A conformal image of the disc, of degree 7

The region is the image of |z| < 1 under f = z + 3z²/8 + z³/4 + z⁴/16 + z⁵/20 + z⁶/24 + z⁷/28. Bound the lowest eigenvalue λ of the continuum −∇² with a hard wall.

Bounds are rounded outwards (lower ones down, upper ones up). Gaps and percentages come from the printed bounds.

Here f′ = 1 + 3z/4 + 3z²/4 + z³/4 + z⁴/4 + z⁵/4 + z⁶/4. As (1 − z)f′ = 1 − z/4 − z³/2 − z⁷/4 has a positive real part, f is close-to-convex and so one-to-one (Kaplan). Pulled back to the disc, with z = r exp(iθ), the problem is −∇²ψ = λ|f′|²ψ. The area is π(1 + 9/32 + 3/16 + 1/64 + 1/80 + 1/96 + 1/112) ≤ 1.51623π, so with j = 2.4048255…, Faber–Krahn gives λ ≥ j²/1.51623 ≥ 3.814. The trial state 1 − r² gives λ ≤ 1/(1/6 + 3/128 + 3/320 + 1/1920 + 1/3360 + 1/5376 + 1/8064) ≤ 4.985. The torsion function solves −∇²w₁ = |f′|² term by term:

source | term of w₁ | ∫source×w₁/π
1 | (1 − r²)/4 | 83/512
9r²/16 | 9(1 − r⁴)/256 | 0.031488
9r⁴/16 | (1 − r⁶)/64 | 0.016094
r⁶/16 | (1 − r⁸)/1024 | 0.001089
r⁸/16 | (1 − r¹⁰)/1600 | 0.000734
r¹⁰/16 | (1 − r¹²)/2304 | 0.000529
r¹²/16 | (1 − r¹⁴)/3136 | 0.000399
3r/2 × cos θ | 3(r − r³)/16 × cos θ | 0.034863
9r³/8 × cos θ | 3(r − r⁵)/64 × cos θ | 0.013420
3r⁵/8 × cos θ | (r − r⁷)/128 × cos θ | 0.002732
r⁷/8 × cos θ | (r − r⁹)/640 × cos θ | 0.000615
r⁹/8 × cos θ | (r − r¹¹)/960 × cos θ | 0.000444
r¹¹/8 × cos θ | (r − r¹³)/1344 × cos θ | 0.000335
3r²/2 × cos 2θ | (r² − r⁴)/8 × cos 2θ | 31/3072
3r⁴/8 × cos 2θ | 3(r² − r⁶)/256 × cos 2θ | 0.001534
3r⁶/8 × cos 2θ | (r² − r⁸)/160 × cos 2θ | 0.001033
r⁸/8 × cos 2θ | (r² − r¹⁰)/768 × cos 2θ | 0.000248
r¹⁰/8 × cos 2θ | (r² − r¹²)/1120 × cos 2θ | 0.000187
r³/2 × cos 3θ | (r³ − r⁵)/32 × cos 3θ | 0.000760
3r⁵/8 × cos 3θ | 3(r³ − r⁷)/320 × cos 3θ | 0.000388
3r⁷/8 × cos 3θ | (r³ − r⁹)/192 × cos 3θ | 0.000281
r⁹/8 × cos 3θ | (r³ − r¹¹)/896 × cos 3θ | 0.000071
r⁴/2 × cos 4θ | (r⁴ − r⁶)/40 × cos 4θ | 0.000404
3r⁶/8 × cos 4θ | (r⁴ − r⁸)/128 × cos 4θ | 0.000219
3r⁸/8 × cos 4θ | (r⁴ − r¹⁰)/224 × cos 4θ | 0.000166
r⁵/2 × cos 5θ | (r⁵ − r⁷)/48 × cos 5θ | 0.000194
3r⁷/8 × cos 5θ | 3(r⁵ − r⁹)/448 × cos 5θ | 0.000110
r⁶/2 × cos 6θ | (r⁶ − r⁸)/56 × cos 6θ | 0.000080

The last column adds up to m₁ ≤ 0.28062. The disc with the same torsional rigidity πm₁ has a lower level (Kohler-Jobin), so λ ≥ j²/√(8m₁) ≥ 3.8597. Iterate −∇²wₙ₊₁ = |f′|²wₙ exactly, with mₙ = ∫|f′|²wₙ/π and m₀ = area/π. Then wₙ has the energy m₂ₙ₋₁/m₂ₙ, an upper bound, and the variance m₂ₙ₋₂/m₂ₙ − (m₂ₙ₋₁/m₂ₙ)². From below, Payne–Rayner's (∫ψ)² ≥ (4π/λ)∫ψ² gives λ²ⁿ⁺¹ ≥ 4/m₂ₙ, and Temple can use λ₂ ≥ 7.62, twice Faber–Krahn's bound (Krahn–Szegő).

n | m₂ₙ₋₁ | m₂ₙ | variance | Payne–Rayner | Temple | upper | Temple's gap/upper | time so far
1 | 0.2806173 | 0.06963712 | 5.535 | 3.8583 | 2.488 | 4.030 | 38% | 5 ms
2 | 0.01784056 | 0.004594467 | 0.079 | 3.8722 | 3.862 | 3.884 | 0.57% | 40 ms
3 | 0.001184333 | 0.0003053452 | 0.0027 | 3.8741 | 3.87794 | 3.87867 | 0.019% | 0.1 s

The best mixtures of the first two, three and four iterates put λ in [3.8692, 3.8793], [3.878470, 3.878502] and [3.878498, 3.878499]. Against the last upper bound, Faber–Krahn is 1.7% too low, and Kohler-Jobin 0.48%.